Raising a lower bound for paired electrons, a few operators at a time: 6 electrons in 5 orbitals of ethylene beside the allyl anion, 3.60 Å apart

Ethylene beside the allyl anion, stacked in parallel 3.60 Å apart (atoms 1 to 6 are the first one's). Bond lengths in Å: C1–C2 1.32; C8–C9 1.37. We keep 6 electrons in 5 localized RHF/6-31G orbitals, and freeze the other 34. Filled in the mean field: 1 = σ(C1–C2), 2 = πx(C1–C2), 3 = π(C8–C9). Empty: 4 = π*(C1–C2), 5 = σ*(C1–C2).

We keep only the states in which every orbital is empty or holds a pair (seniority zero), so that each orbital is a pseudospin. Let b_p remove the pair from orbital p, and n_p = b_p†b_p. Operators on different orbitals commute, b_p b_p = 0 and b_p b_p† = 1 − n_p. Then H = Σ ε_p n_p + Σ_(p<q) [V_pq n_p n_q + K_pq (b_p†b_q + b_q†b_p)], where ε is the energy of a pair, V the repulsion of two pairs and K the exchange integral. It is defined by these rounded values, in millihartree, and any others are zero.
ε1 = −4758, ε2 = −3429, ε3 = −1800, ε4 = −2881, ε5 = −2173
V12 = 1928, V13 = 584, V14 = 2018, V15 = 2431, V23 = 593, V24 = 1569, V25 = 1923, V34 = 593, V35 = 577, V45 = 1998
K12 = 64, K14 = 25, K15 = 143, K23 = 1, K24 = 139, K25 = 27, K34 = 3, K45 = 41

E₀ is the lowest energy of this H for 3 pairs. Leaving out states can only raise the energy, so a lower bound for this H is not one for the whole active space. ⟨H⟩ is linear in the moments, the expectation values of normal-ordered products. As H is real, we can take the state to be real, so that a product and its adjoint have the same moment. Minimizing ⟨H⟩ over all values of the moments that meet a chosen set of necessary conditions is a semidefinite program, and gives a lower bound (the moment or sum-of-squares hierarchy, or bootstrap).

The conditions that we impose are:
- Products of occupations have the moments of some probability distribution over determinants with 3 pairs. Any other moment has the box bounds ±0.5.
- The square O†O has ⟨O†O⟩ ≥ 0 for every real combination O of the operators in a chosen basis, so that their moment matrix ⟨A†B⟩ is positive semidefinite. The basis can hold products of b, b† and n on up to two orbitals. The matrix has a block for each change in the number of pairs: b (with nb), b† (with nb†), b†b (with 1, n and nn), bb and b†b†. A moment enters the program when it first appears in H or in a condition, so a larger basis can bring new unknowns. So we test a candidate on the known part of its matrix, leaving out the operators whose products with it are new moments.

This H is small enough to diagonalize, so we do that first. To make a trial state, we take the main kets of the exact lowest state, and optimize and round their amplitudes. This trial state, which we don't normalize, gives an upper bound. Its kets list the orbitals that hold a pair.
ψ = 100|1 2 3⟩ − 21|1 3 4⟩ − 6|2 3 5⟩ + |3 4 5⟩
Its energy is U ≈ −6918.829, and its correlation energy, counted from its first ket, is 37. The orbitals hold 1.99, 1.92, 2.00, 0.08 and 0.01 electrons. By the gap we mean U minus the lower bound, and by a gain or loss a rise or fall of the lower bound. We also use E₀ to judge our progress and decide when to stop.

We start with these operators in the basis:
Block b: b1, b2, b3, b4, b5
The bound is then −6981.2.

At each step we look for single operators or small groups that would rule out the current minimizer, and shortlist them, mainly by cheap estimates that use ψ. We try each candidate by solving again, and keep the one that raises the bound most per operator. Those that we show or work through are picked afterwards: the winner, and a sample that favours large gains and violations. Choices are made before rounding, and ties or very near ties are broken arbitrarily. Gains, losses and computed bounds follow from the rounded gaps, so a very small gain or loss shows as zero. Moments, matrix entries, weights and other diagnostics are each rounded from unrounded values, so they can disagree in the last digits, or show as zero when small. Numbers are computed in floating point unless they are called proved. Proved bounds are rounded outwards, and the windows between them come from the printed numbers, as do percentages. By the minimizer we mean the optimal moments, taken near their analytic centre if they aren't unique.

The dual solution is a certificate: it writes ⟨H⟩ as the bound plus nonnegative terms, such as weighted squares. A term's slack is its value in ψ, so the slacks add up to the gap and show where the bound, or ψ, falls short. In a tight certificate, an operator's square can therefore have a large weight only if the operator nearly annihilates ψ. A certificate's split into squares isn't unique, so squares that we quote in different places can come from different splits.

Step 1. The gap is 62.4. We try 24 candidates.
Terms with most slack, taking at most one from each block: 115(0.5 + ⟨b1†b2⟩) has 57.
As a check, we then solve for each operator not yet in block b, with these gains: n1b2 → 53.3; n1b3 → 0.1; n1b4 → 1.8; n1b5 → 3.1; n2b1 → 30.4; n2b3 → 0.3; n2b4 → 0.0; n2b5 → 0.0; n3b1 → 0.1; n3b2 → 0.4; n3b4 → 0.3; n3b5 → 0.1; n4b1 → 0.0; n4b2 → 0.0; n4b3 → 0.0; n4b5 → 0.0; n5b1 → 0.0; n5b2 → 0.0; n5b3 → 0.0; n5b4 → 0.0.
The best of these is also the best of our candidates. We keep n1b2. To see why n1b2 and b2 go together, note that n1b2|1 2 3⟩ = b2|1 2 3⟩. So this ket of ψ is annihilated by n1b2 − b2. Its square averages to 0.003 in ψ, against 1.0 for n1b2 alone. The new certificate has n1b2 in the square of b2 − n1b2 + 0.07 b1, with weight 817.

If a square averages to −v at the minimizer, forcing it up to zero should raise the bound by about kv²/2, where k is its stiffness. A new operator often gains more than that, since it allows other squares too. One extra solve gives the stiffness of every square: 1/k = gᵀ(∇²Φ)⁻¹g, where g is the gradient of that average with respect to the independent moments, and Φ = −μ Σ log det is the interior-point solver's barrier, summed over the blocks and scalar inequalities, at the central path's point with μ = gap/200.

Step 2. The gap is 9.08. We try 24 candidates, and show 11.
Terms with most slack: the square of b2 − 0.94 n1b2 + 0.41 b5 + 0.25 b4 + … with weight 786 has 7.9.
(a) The minimizer has ⟨b1†b2⟩ = −0.070 (0.00 in ψ; coefficient 128 in ⟨H⟩, counting every term with this moment), ⟨n1⟩ = 1.00, ⟨n2⟩ = 0.96 and ⟨n1n2⟩ = 0.953. For O = b2 − n1b2 + 0.8 b1 − 0.7 n2b1,
⟨O†O⟩ = ⟨n2⟩ + 1.49⟨n1n2⟩ + 0.64⟨n1⟩ − 3.12⟨n1n2⟩ + 1.6⟨b1†b2⟩ = 0.960 + 1.420 + 0.640 − 2.973 − 0.112 = −0.065, against 0.040 in ψ.
Adding n2b1 would bring in the new moments ⟨n2b1†b3⟩, ⟨n2b1†b4⟩ and ⟨n2b1†b5⟩, and give the enlarged matrix the lowest eigenvalue −0.025, whose eigenvector's square has stiffness 7900, which suggests a gain of 2.5. It gains 3.83.
(b) The minimizer has ⟨b1†b3⟩ = 0.5 (0.00 in ψ; coefficient 0 in ⟨H⟩) and ⟨n1n3⟩ = 1.00. For O = b1† − n1b3†,
⟨O†O⟩ = [1 − ⟨n1⟩] + [⟨n1⟩ − ⟨n1n3⟩] − 2⟨b1†b3⟩ = 0.00 + 0.00 − 1.00 = −1.00, against less than 0.01 in ψ.
Adding b1† and n1b3† would give eigenvalue −0.50 and stiffness 1.5, so we expect 0.19. They gain 0.10. The new minimizer satisfies this square mainly by moving ⟨b1†b3⟩ from 0.5 to 0.
Gains from other candidates: b2†b1 and b3†b1 → 0.35; n2b3 → 0.31; n3b2 → 0.38; n3b4 → 0.29; b1† and n1b2† → 3.83; b2† and b3† → 0.38; n1b2† and n2b1† → 3.83; n1b3† and n3b1† → 0.10; b1†b2† and b1†b5† → 3.71.
We keep n2b1.

Step 3. The gap is 5.25. We try 24 candidates, and show 6.
The minimizer has ⟨n1n5⟩ = 0.0063 (0.000 in ψ), ⟨b1†b5⟩ = −0.080 (−0.059 in ψ; coefficient 286 in ⟨H⟩), ⟨n1⟩ = 1.00 and ⟨n5⟩ = 0.0065. For O = b5 − 0.6 n1b5 + 0.1 b1,
⟨O†O⟩ = ⟨n5⟩ + 0.36⟨n1n5⟩ + 0.01⟨n1⟩ − 1.2⟨n1n5⟩ + 0.2⟨b1†b5⟩ = 0.0065 + 0.0023 + 0.0100 − 0.0076 − 0.0160 = −0.0048, against 0.0016 in ψ.
Adding n1b5 would bring in the new moments ⟨n1b3†b5⟩ and ⟨n1b4†b5⟩, and give eigenvalue −0.0038 and stiffness 330000, so we expect 2.4. It gains 2.38.
Other candidates:
add | lowest eigenvector of the enlarged matrix | eigenvalue −v | eigenvector's square in ψ | k | kv²/2 | gain
n2b3 | 0.7 b3 − 0.6 n2b3 − 0.3 b1 + 0.2 n2b1 + … | −0.13 | 0.15 | 12 | 0.10 | 0.21
n2b5 | 0.8 n2b5 + 0.5 b5 + 0.06 n2b1 + 0.05 b1 + … | −0.0094 | 0.00074 | 51000 | 2.3 | 2.26
n3b2 | 0.7 n3b2 − 0.4 b2 − 0.4 n1b2 − 0.4 b3 + … | −0.17 | 0.19 | 21 | 0.30 | 0.37
b1†, n1b3† | 0.7 b1† − 0.7 n1b3† | −0.50 | 0.002 | 1.3 | 0.16 | 0.10
b1†, n1b5† | b1† + 0.08 n1b5† | −0.0062 | 0.00042 | 130000 | 2.5 | 2.38
We keep n1b5. The new certificate has n1b5 in the square of b5 − n1b5 + 0.06 b1 + …, with weight 623.

Step 4. The gap is 2.871. We try 25 candidates, and show 6.
Terms with most slack: the square of b2 − 0.89 n1b2 + 0.52 b4 + 0.33 b5 + … with weight 231 has 1.5; 0.72(0.5 + ⟨b2†b3⟩) has 0.36.
The off-diagonal moments that lower the minimizer's energy most, relative to ψ, are ⟨b1†b4⟩ = −0.034 (0.000 in ψ; coefficient 50 in ⟨H⟩), ⟨b1†b2⟩ = −0.012 (0.000 in ψ; coefficient 128 in ⟨H⟩), ⟨b2†b3⟩ = −0.5 (0.00 in ψ; coefficient 2 in ⟨H⟩) and ⟨b2†b5⟩ = −0.009 (0.000 in ψ; coefficient 54 in ⟨H⟩).
The minimizer has ⟨n2b1†b4⟩ = −0.035 (0.00 in ψ; coefficient 0 in ⟨H⟩), ⟨n1n2⟩ = 0.95 and ⟨n2n4⟩ = 0. For O = n2b4 + 0.04 n2b1,
⟨O†O⟩ = ⟨n2n4⟩ + 0.0016⟨n1n2⟩ + 0.08⟨n2b1†b4⟩ = 0.00000 + 0.00152 − 0.00280 = −0.00128, against 0.0015 in ψ.
Adding n2b4 would bring in the new moments ⟨n2b3†b4⟩, ⟨n2b4†b5⟩ and ⟨n1n2b4†b5⟩, and give eigenvalue −0.0021 and stiffness 92000, so we expect 0.20. It gains 0.412.
Other candidates:
add | eigenvector | −v | in ψ | k | kv²/2 | gain
1, n2, b3†b2 | 0.7 b3†b2 − 0.4 n2 + 0.5 | −0.37 | 0.035 | 31 | 2.1 | 0.362
b1†b2, b3†b2 | 0.7 b3†b2 − 0.7 b1†b2 | −0.50 | 0.002 | 1.4 | 0.18 | 0.066
n1b3 | 0.7 b3 − 0.6 n1b3 − 0.2 n2b1 − 0.2 b1 + … | −0.13 | 0.14 | 6.7 | 0.057 | 0.092
n3b2 | 0.7 n3b2 − 0.4 b3 − 0.4 b2 − 0.4 n1b2 + … | −0.19 | 0.23 | 22 | 0.40 | 0.362
b2†, b3† | 0.7 b3† + 0.7 b2† | −0.48 | 0.020 | 20 | 2.3 | 0.362
We keep n2b4.

Step 5. The gap is 2.459. We try 23 candidates.
As a check, we then solve for each operator not yet in block b, with these gains: n1b3 → 0.062; n1b4 → 0.001; n2b3 → 0.238; n2b5 → 0.026; n3b1 → 0.050; n3b2 → 0.352; n3b4 → 0.282; n3b5 → 0.014; n4b1 → 0.002; n4b2 → 0.000; n4b3 → 0.000; n4b5 → 0.003; n5b1 → 0.001; n5b2 → 0.284; n5b3 → 0.000; n5b4 → 0.004.
The best of these is also the best of our candidates. We keep n3b2.

Step 6. The gap is 2.107. We try 22 candidates, and show 13.
Terms with most slack: the square of b2 − 0.92 n1b2 + 0.64 n1b5 + 0.3 b5 + … with weight 225 has 1.5.
(a) The minimizer has ⟨n1b2†b5⟩ = −0.00991 (0.000 in ψ; coefficient 0 in ⟨H⟩), ⟨n2⟩ = 0.95660, ⟨n5⟩ = 0.0036, ⟨n1n2⟩ = 0.953058, ⟨n2n5⟩ = 0.003543, ⟨b2†b5⟩ = −0.00921 and ⟨n1n2n5⟩ = 0. For O = b2 − n1b2 − n5b2 − 0.2 b5,
⟨O†O⟩ = ⟨n2⟩ + ⟨n1n2⟩ + ⟨n2n5⟩ + 0.04⟨n5⟩ − 2⟨n1n2⟩ − 2⟨n2n5⟩ − 0.4⟨b2†b5⟩ + 2⟨n1n2n5⟩ + 0.4⟨n1b2†b5⟩ = 1.913345 (diagonal) − 1.913482 (cross terms) = −0.000137, against 0.00014 in ψ.
Adding n5b2 would bring in the new moments ⟨n5b1†b2⟩, ⟨n5b2†b3⟩ and ⟨n5b2†b4⟩, and give eigenvalue −0.00037 and stiffness 4700000, so we expect 0.32. It gains 0.295.
(b) The minimizer has ⟨b1†b3⟩ = 0.5 (0.00 in ψ; coefficient 0 in ⟨H⟩), ⟨n1⟩ = 1.00, ⟨n3⟩ = 1.00 and ⟨n1n3⟩ = 1.00. For O = b1 − 0.9 n3b1 − 0.4 b3,
⟨O†O⟩ = ⟨n1⟩ + 0.81⟨n1n3⟩ + 0.16⟨n3⟩ − 1.8⟨n1n3⟩ − 0.8⟨b1†b3⟩ = 1.00 + 0.81 + 0.16 − 1.80 − 0.40 = −0.23, against 0.17 in ψ.
Adding n3b1 would bring in the new moments ⟨n3b1†b4⟩, ⟨n3b1†b5⟩ and ⟨n2n3b1†b4⟩, and give eigenvalue −0.12 and stiffness 3.6, so we expect 0.026. It gains 0.057.
Gains from other candidates: b1†b3 and b1†b5 → 0.043; n2b5 → 0.027; n3b4 → 0.011; n5b4 → 0.007; b1†, b3† and n1b3† → 0.051; b1† and n1b3† → 0.051; b3†, n1b3† and n3b1† → 0.051; n1b3† and n3b1† → 0.051; b1†b2†, b1†b4† and b1†b5† → 0.295; b1†b2† and b1†b5† → 0.162; b1†b3† and b1†b5† → 0.050.
We keep n5b2. The new certificate has n5b2 in the square of n1b5 − 0.99 b5 + 0.31 b2 − 0.31 n5b2 + …, with weight 1370.

Step 7. The gap is 1.812. We try 23 candidates, and show 8.
Off the diagonal, the energy is lowered most by ⟨b1†b2⟩ = −0.012 (0.000 in ψ; coefficient 128 in ⟨H⟩), ⟨b1†b4⟩ = −0.018 (0.000 in ψ; coefficient 50 in ⟨H⟩) and ⟨b2†b5⟩ = −0.010 (0.000 in ψ; coefficient 54 in ⟨H⟩).
The minimizer has ⟨n5b1†b2⟩ = −0.010 (0.000 in ψ; coefficient 0 in ⟨H⟩), ⟨n1n5⟩ = 0.000 and ⟨n2n5⟩ = 0.003. For O = n5b1 + 0.9 n5b2,
⟨O†O⟩ = ⟨n1n5⟩ + 0.81⟨n2n5⟩ + 1.8⟨n5b1†b2⟩ = 0.0000 + 0.0024 − 0.0180 = −0.0156, against 0.0028 in ψ.
Adding n5b1 would bring in 4 new moments, and give eigenvalue −0.012 and stiffness 11000, so we expect 0.79. It gains 0.614.
Other candidates:
add | eigenvector | −v | in ψ | k | kv²/2 | gain
b1†b2, n1n5 | 0.8 n1n5 + 0.6 b1†b2 | −0.0087 | 0.0014 | 20000 | 0.76 | 0.608
b1†b5, b2†b5 | 0.8 b2†b5 + 0.7 b1†b5 | −0.0089 | 0.0015 | 21000 | 0.83 | 0.449
n3b1 | 0.7 n3b1 − 0.6 b1 + 0.3 b3 − 0.1 n2b1 + … | −0.12 | 0.11 | 4.5 | 0.032 | 0.054
b1†, n1b3† | 0.7 n1b3† − 0.7 b1† | −0.50 | 0.002 | 1.1 | 0.14 | 0.054
n1b3†, n3b1† | 0.7 n1b3† − 0.7 n3b1† | −0.50 | 0.002 | 1.1 | 0.14 | 0.054
n5b1†, n5b2† | 0.8 n5b2† + 0.7 n5b1† | −0.0089 | 0.0015 | 21000 | 0.83 | 0.449
b1b5, b2b5 | 0.8 b1b5 + 0.7 b2b5 | −0.0089 | 0.0015 | 21000 | 0.83 | 0.614
We keep n5b1. The new certificate has n5b1 in the square of n5b1 − 0.52 b5 + 0.52 n1b5 + 0.12 b2 + …, with weight 266.

Step 8. The gap is 1.198. We try 22 candidates, and show 10.
Terms with most slack: the square of n2b4 + 0.87 n1b5 − 0.77 b5 + 0.66 b4 + … with weight 332 has 0.54.
(a) The minimizer has ⟨b1†b2⟩ = −0.005 (0.000 in ψ; coefficient 128 in ⟨H⟩) and ⟨b1†b4⟩ = −0.023 (0.000 in ψ; coefficient 50 in ⟨H⟩). For A = b1†b5†, B = b2†b5† and C = b4†b5†,
⟨A†A⟩ = 1 − ⟨n1⟩ − ⟨n5⟩ + ⟨n1n5⟩ = 0.001
⟨A†B⟩ = ⟨b1†b2⟩ − ⟨n5b1†b2⟩ = −0.005, ⟨B†B⟩ = 1 − ⟨n2⟩ − ⟨n5⟩ + ⟨n2n5⟩ = 0.042
⟨A†C⟩ = ⟨b1†b4⟩ − ⟨n5b1†b4⟩ = −0.024, ⟨B†C⟩ = ⟨b2†b4⟩ − ⟨n5b2†b4⟩ = −0.200, ⟨C†C⟩ = 1 − ⟨n4⟩ − ⟨n5⟩ + ⟨n4n5⟩ = 0.95
So O = A + B + 0.2C has ⟨O†O⟩ = −0.019, against 0.0001 in ψ.
Adding b1†b5†, b2†b5† and b4†b5† would give eigenvalue −0.0093 and stiffness 17000, so we expect 0.74. They gain 0.786.
(b) The minimizer has ⟨b1†b3⟩ = 0.5 (0.00 in ψ; coefficient 0 in ⟨H⟩), ⟨n1⟩ = 1.00, ⟨n3⟩ = 1, ⟨n5⟩ = 0.00, ⟨n1n5⟩ = 0.00, ⟨n3n5⟩ = 0.00 and ⟨n5b1†b3⟩ = 0.00. For O = b1†b5† − b3†b5†,
⟨O†O⟩ = [1 − ⟨n1⟩ − ⟨n5⟩ + ⟨n1n5⟩] + [1 − ⟨n3⟩ − ⟨n5⟩ + ⟨n3n5⟩] − 2[⟨b1†b3⟩ − ⟨n5b1†b3⟩] = 0.00 + 0.00 − 1.00 = −1.00, against 0 in ψ.
Adding b1†b5† and b3†b5† would give eigenvalue −0.50 and stiffness 2.1, so we expect 0.26. They gain 0.067.
(c) The minimizer has ⟨b3†b5⟩ = −0.028 (0.000 in ψ; coefficient 0 in ⟨H⟩), ⟨n3⟩ = 1, ⟨n5⟩ = 0.003, ⟨n1n3⟩ = 0.996, ⟨n1n5⟩ = 0.000 and ⟨n1b3†b5⟩ = 0.000. For O = b1†b3 + b1†b5,
⟨O†O⟩ = [⟨n3⟩ − ⟨n1n3⟩] + [⟨n5⟩ − ⟨n1n5⟩] + 2[⟨b3†b5⟩ − ⟨n1b3†b5⟩] = 0.004 + 0.003 − 0.056 = −0.049, against 0.0071 in ψ.
Adding b1†b3 and b1†b5 would give eigenvalue −0.024 and stiffness 600, so we expect 0.17. They gain 0.058. The new minimizer satisfies this square mainly by moving ⟨b3†b5⟩ from −0.028 to −0.004.
Gains from other candidates: n1b3 → 0.072; n2b3 → 0.015; n3b1 → 0.067; b1† and b3† → 0.067; b1†, b3† and n1b3† → 0.067; n1b3† and n3b1† → 0.067; b1†b3† and b1†b5† → 0.066.
We keep b1†b5†, b2†b5† and b4†b5†. The new certificate has b4†b5† in the square of b1†b5† + 0.07 b2†b5† + 0.022 b4†b5†, with weight 921, and its cross terms with b4†b5† supply 40 of the coefficient 50 of ⟨b1†b4⟩ in ⟨H⟩.

Step 9. The gap is 0.412. We try 23 candidates, and show 11.
(a) The minimizer has ⟨n1b2†b5⟩ = −0.012 (0.000 in ψ; coefficient 0 in ⟨H⟩), ⟨n5b1†b2⟩ = −0.0007 (0.0000 in ψ; coefficient 0 in ⟨H⟩), ⟨n1n2⟩ = 0.96, ⟨n1n5⟩ = 0.0001, ⟨n2n5⟩ = 0.0031 and ⟨n2b1†b5⟩ = −0.053. For O = b1b5 + b2b5 + 0.07 b1b2,
⟨O†O⟩ = ⟨n1n5⟩ + ⟨n2n5⟩ + 0.0049⟨n1n2⟩ + 2⟨n5b1†b2⟩ + 0.14⟨n1b2†b5⟩ + 0.14⟨n2b1†b5⟩ = 0.0001 + 0.0031 + 0.0047 − 0.0014 − 0.0017 − 0.0074 = −0.0026, against 0.00010 in ψ.
Adding b1b2, b1b5 and b2b5 would give eigenvalue −0.0013 and stiffness 270000, so we expect 0.23. They gain 0.129.
(b) The minimizer has ⟨b1†b3⟩ = 0.5 (0.00 in ψ; coefficient 0 in ⟨H⟩), ⟨n1⟩ = 1.00, ⟨n3⟩ = 1 and ⟨n1n3⟩ = 1.00. For O = n1b3† − n3b1†,
⟨O†O⟩ = [⟨n1⟩ − ⟨n1n3⟩] + [⟨n3⟩ − ⟨n1n3⟩] − 2⟨b1†b3⟩ = 0.00 + 0.00 − 1.00 = −1.00, against less than 0.01 in ψ.
Adding n1b3† and n3b1† would give eigenvalue −0.50 and stiffness 0.27, so we expect 0.034. They gain 0.016.
(c) The minimizer has ⟨n5⟩ = 0.00, ⟨n3n5⟩ = 0.00 and ⟨n5b1†b3⟩ = 0.01. For O = b1†b5† − b3†b5†,
⟨O†O⟩ = [1 − ⟨n1⟩ − ⟨n5⟩ + ⟨n1n5⟩] + [1 − ⟨n3⟩ − ⟨n5⟩ + ⟨n3n5⟩] − 2[⟨b1†b3⟩ − ⟨n5b1†b3⟩] = 0.00 + 0.00 − 0.98 = −0.98, against 0 in ψ.
Adding b3†b5† would bring in the new moment ⟨n5b3†b4⟩, and give eigenvalue −0.49 and stiffness 0.27, so we expect 0.032. It gains 0.017.
Gains from other candidates: b1†b2 and b3†b2 → 0.012; n1b3 → 0.015; n3b1 → 0.016; n4b1 → 0.002; n5b3 → 0.001; b1† and n1b3† → 0.016; b1†b2† → 0.001; b1†b3† → 0.016.
We keep b1b2, b1b5 and b2b5.

With 13 operators added, the bound is −6919.112 and the gap is 0.283. We stop here, because little is left to gain in this way.

Gains from completing one block: b†b → 0.030; b → 0.028; b† → 0.030; bb → 0.001; b†b† → 0.028.
Putting every allowed operator into the basis would leave a gap of 0.253.

To see which of the first 8 choices still matter, we take each out of the final basis in turn:
operators | gain when added | loss if removed now
n1b2 | 53.3 | 0.006
n2b1 | 3.83 | 0.129
n1b5 | 2.38 | 0.151
n2b4 | 0.412 | 0.001
n3b2 | 0.352 | 0.377
n5b2 | 0.295 | 0.770
n5b1 | 0.614 | 0.787
b1†b5†, b2†b5†, b4†b5† | 0.786 | 0.787

For a proof in whole numbers, we take the conditions that we chose, and leave out operators or split blocks wherever that loses little. We then search for whole numbers near their sum-of-squares certificate for 40⟨H⟩, by lattice reduction and simulated annealing, having found nothing good enough for 20⟨H⟩. Each Gram matrix Z below is given by its lower triangle. It is positive semidefinite, since in Gaussian elimination every pivot is positive, and so Σ Z_AB ⟨A†B⟩ ≥ 0.

n1b5: 123585
b5: −99740 100011
b4: 0 1640 25025
b2: −649 1080 5193 20174
n5b1: 5662 −5504 822 −514 13527
n5b2: 616 −669 367 −10380 −1329 10022
n1b2: 822 −739 0 −10482 687 9803 10002
n3b2: 0 0 0 −8625 0 666 496 8125
b1: −5655 5720 178 −296 −313 339 334 0 348
n2b1: 178 −205 0 339 0 −352 −358 18 −31 19
b3: 0 0 120 40 0 0 0 −15 0 0 1
Pivots: 123585, 19515, 24887, 19091, 13169, 4063, 100, 0.08, 5.7, 0.23, 0.01

b1b5: 31030
b2b5: 4360 2671
b1b2: 566 205 18
Pivots: 31030, 2058, 0.03

b1†b5†: 23568
b2†b5†: 2856 1630
b4†b5†: 822 367 85
Pivots: 23568, 1284, 0.64

Subtract the averages of all these from 40⟨H⟩. For example, these coefficients of 40⟨H⟩ split as follows:
⟨b1†b2⟩: 5120 = −592 (b) + 5712 (b†b†)
⟨b1†b4⟩: 2000 = 356 (b) + 1644 (b†b†)
⟨b1†b5⟩: 11440 = 11440 (b)
⟨b2†b3⟩: 80 = 80 (b)
⟨b2†b4⟩: 11120 = 10386 (b) + 734 (b†b†)
⟨b2†b5⟩: 2160 = 2160 (b)
The part of the remainder that has only occupations is −25283 − 167100⟨n1⟩ − 155704⟨n2⟩ − 72001⟨n3⟩ − 140180⟨n4⟩ − 161648⟨n5⟩ + 88107⟨n1n2⟩ + 23360⟨n1n3⟩ + 80720⟨n1n4⟩ + 105636⟨n1n5⟩ + 32845⟨n2n3⟩ + 62760⟨n2n4⟩ + 83357⟨n2n5⟩ + 23720⟨n3n4⟩ + 23080⟨n3n5⟩ + 79835⟨n4n5⟩ − 992⟨n1n2n3⟩ − 19606⟨n1n2n5⟩ − 1332⟨n2n3n5⟩.
Its lowest values on determinants are −276768 on n1n2n3, −276764 on n1n3n4, −276686 on n2n3n5, −273956 on n1n3n5, −273843 on n2n3n4 and −272477 on n3n4n5.
Every other moment cancels.
So E₀ ≥ −276768/40. The computed bound was −6919.112, so this shorter proof gives up 0.088.

With the trial state, we have proved −6919.200 ≤ E₀ ≤ −6918.828, a window of 0.372, or 1.0% of ψ's correlation energy. Our earlier diagonalization gave E₀ ≈ −6919.082, so the lower bound is off by 0.118 and the upper by 0.254.